Which solvable potential comes closest to a linear potential with an exponential centre?

In the continuum in three dimensions, H = −∇² + V(r) (ħ = 1, mass ½), with V(r) = r − 2e^(−r). With n radial nodes, bound the levels (n = 0, ℓ = 3), (n = 1, ℓ = 2), (n = 2, ℓ = 1) and (n = 0, ℓ = 4) by pointwise comparison with solvable potentials. Errors, in brackets, are relative to the kinetic energy.

Bounds are rounded outwards (lower ones down, upper ones up). Errors and the gap come from the printed numbers.

Let U be V plus the centrifugal term. If U − W ≥ c everywhere, min–max puts each level above c plus W's level, and U − W ≤ c puts it below. Each c is proved in interval arithmetic, for rounded parameters. Only some of the forms tried are listed. On each side the last is the best, leaving aside any that barely improves on a simpler one. Errors are measured from the middle of the node count's interval.

For n = 0, ℓ = 3, U = r − 2e^(−r) + 12/r², and a validated node count gives 4.9504 < E < 4.9505, with a kinetic energy near 1.78.
- The Coulomb form, W = s(s − 1)/r² − b/r, has the level −b²/(2n + 2s)². With s = 4 and b = 10.4: W = 12/r² − 10.4/r and U − W ≥ 6.364, tightest at r ≈ 3.1. Adding −(10.4/8)² ≈ −1.690 gives E ≥ 4.67 (16%).
- The Pöschl–Teller form, W = α²s(s − 1)/sinh²(αr) − α²b(b + 1) sech²(αr), has the level −α²(b − s − 2n)² if b > s + 2n. With α = 0.18, s = 3.68 and b = 14.2: W = 0.31954176/sinh²(0.18r) − 6.993216 sech²(0.18r) and U − W ≥ 8.5249, tightest at r ≈ 2.2 and 3.9. Adding −(0.18·10.52)² ≈ −3.5857 gives E ≥ 4.939 (0.64%).
- From below, the search found no gain from moving s away from 4 in the Coulomb form.
- The oscillator form, W = s(s − 1)/r² + b²r², has the level b(4n + 2s + 1). With s = 4 and b = 0.398: W = 12/r² + 0.158404r² and U − W ≤ 1.503, tightest at r ≈ 3.4. Adding 0.398·9 ≈ 3.582 gives E ≤ 5.09 (7.8%).
- The trigonometric Rosen–Morse form, W = s(s − 1)α²/sin²(αr) − bα cot(αr), has the level −b²/(2n + 2s)² + α²(n + s)² inside a wall at π/α. With α = 0.3, s = 5 and b = 11: W = 1.8/sin²(0.3r) − 3.3 cot(0.3r) and U − W ≤ 3.9247, tightest at r ≈ 2.4 and 4.1. Adding 1.5² − (11/10)² ≈ 1.0400 gives E ≤ 4.965 (0.82%).
- From above, the search found no gain from moving s away from 4 in the oscillator form.
The gap is 1.5%. This is how far the two best curves lie from U:
r | 1.7 | 2.4 | 3.2 | 4.2 | 5.2
probability inside r | 2% | 15% | 49% | 86% | 98%
Pöschl–Teller, below | 0.0311 | 0.0023 | 0.0062 | 0.0019 | 0.0652
trigonometric Rosen–Morse, above | 0.0912 | 0.0002 | 0.0063 | 0.0002 | 0.0565

For n = 1, ℓ = 2, U = r − 2e^(−r) + 6/r², and a validated node count gives 5.5030 < E < 5.5031, with a kinetic energy near 1.96.
- Coulomb, with s = 3 and b = 10.4: W = 6/r² − 10.4/r and U − W ≥ 6.364, tightest at r ≈ 3.1. Adding −(10.4/8)² ≈ −1.690 gives E ≥ 4.67 (43%).
- Pöschl–Teller, with α = 0.18, s = 2.68 and b = 14.7: W = 0.14587776/sinh²(0.18r) − 7.477596 sech²(0.18r) and U − W ≥ 8.7186, tightest at r ≈ 1.6 and 4.6. Adding −(0.18·10.02)² ≈ −3.2530 gives E ≥ 5.465 (1.9%).
- Oscillator, with s = 3 and b = 0.366: W = 6/r² + 0.133956r² and U − W ≤ 1.823, tightest at r ≈ 3.9. Adding 0.366·11 ≈ 4.026 gives E ≤ 5.85 (18%).
- Trigonometric Rosen–Morse, with α = 0.32, s = 3.9 and b = 9.26: W = 1.158144/sin²(0.32r) − 2.9632 cot(0.32r) and U − W ≤ 3.9884, tightest at r ≈ 1.6 and 4.7. Adding 1.568² − (9.26/9.8)² ≈ 1.5658 gives E ≤ 5.555 (2.7%).

For n = 2, ℓ = 1, U = r − 2e^(−r) + 2/r², and a validated node count gives 6.060 < E < 6.061, with a kinetic energy near 2.14.
- Coulomb, with s = 2 and b = 10.3: W = 2/r² − 10.3/r and U − W ≥ 6.332, tightest at r ≈ 3.1. Adding −(10.3/8)² ≈ −1.658 gives E ≥ 4.67 (65%).
- Pöschl–Teller, with α = 0.19, s = 1.76 and b = 14.4: W = 0.04828736/sinh²(0.19r) − 8.005536 sech²(0.19r) and U − W ≥ 8.649, tightest at r ≈ 5.1. Adding −(0.19·8.64)² ≈ −2.695 gives E ≥ 5.95 (5.2%).
- Oscillator, with s = 2 and b = 0.345: W = 2/r² + 0.119025r² and U − W ≤ 2.073, tightest at r ≈ 4.3. Adding 0.345·13 ≈ 4.485 gives E ≤ 6.56 (23%).
- Trigonometric Rosen–Morse, with α = 0.33, s = 2.96 and b = 8.21: W = 0.63179424/sin²(0.33r) − 2.7093 cot(0.33r) and U − W ≤ 4.222, tightest at r ≈ 1.2 and 5.2. Adding 1.6368² − (8.21/9.92)² ≈ 1.994 gives E ≤ 6.22 (7.5%).

For n = 0, ℓ = 4, U = r − 2e^(−r) + 20/r², and a validated node count gives 5.73217 < E < 5.73218, with a kinetic energy near 2.00.
- Coulomb, with s = 5 and b = 13.8: W = 20/r² − 13.8/r and U − W ≥ 7.378, tightest at r ≈ 3.6. Adding −(13.8/10)² ≈ −1.904 gives E ≥ 5.47 (13%).
- Pöschl–Teller, with α = 0.14, s = 4.56 and b = 20.6: W = 0.31817856/sinh²(0.14r) − 8.721216 sech²(0.14r) and U − W ≥ 10.76703, tightest at r ≈ 4.6. Adding −(0.14·16.04)² ≈ −5.04272 gives E ≥ 5.7243 (0.39%).
- Oscillator, with s = 5 and b = 0.365: W = 20/r² + 0.133225r² and U − W ≤ 1.834, tightest at r ≈ 3.9. Adding 0.365·11 ≈ 4.015 gives E ≤ 5.85 (5.9%).
- Trigonometric Rosen–Morse, with α = 0.26, s = 6.23 and b = 14.4: W = 2.20260404/sin²(0.26r) − 3.744 cot(0.26r) and U − W ≤ 4.455, tightest at r ≈ 2.8 and 4.8. Adding 1.6198² − (14.4/12.46)² ≈ 1.2881 gives E ≤ 5.744 (0.59%).

By these comparisons, the step from (n = 0, ℓ = 3) up to (n = 1, ℓ = 2) is between 0.50 and 0.62, which proves their order.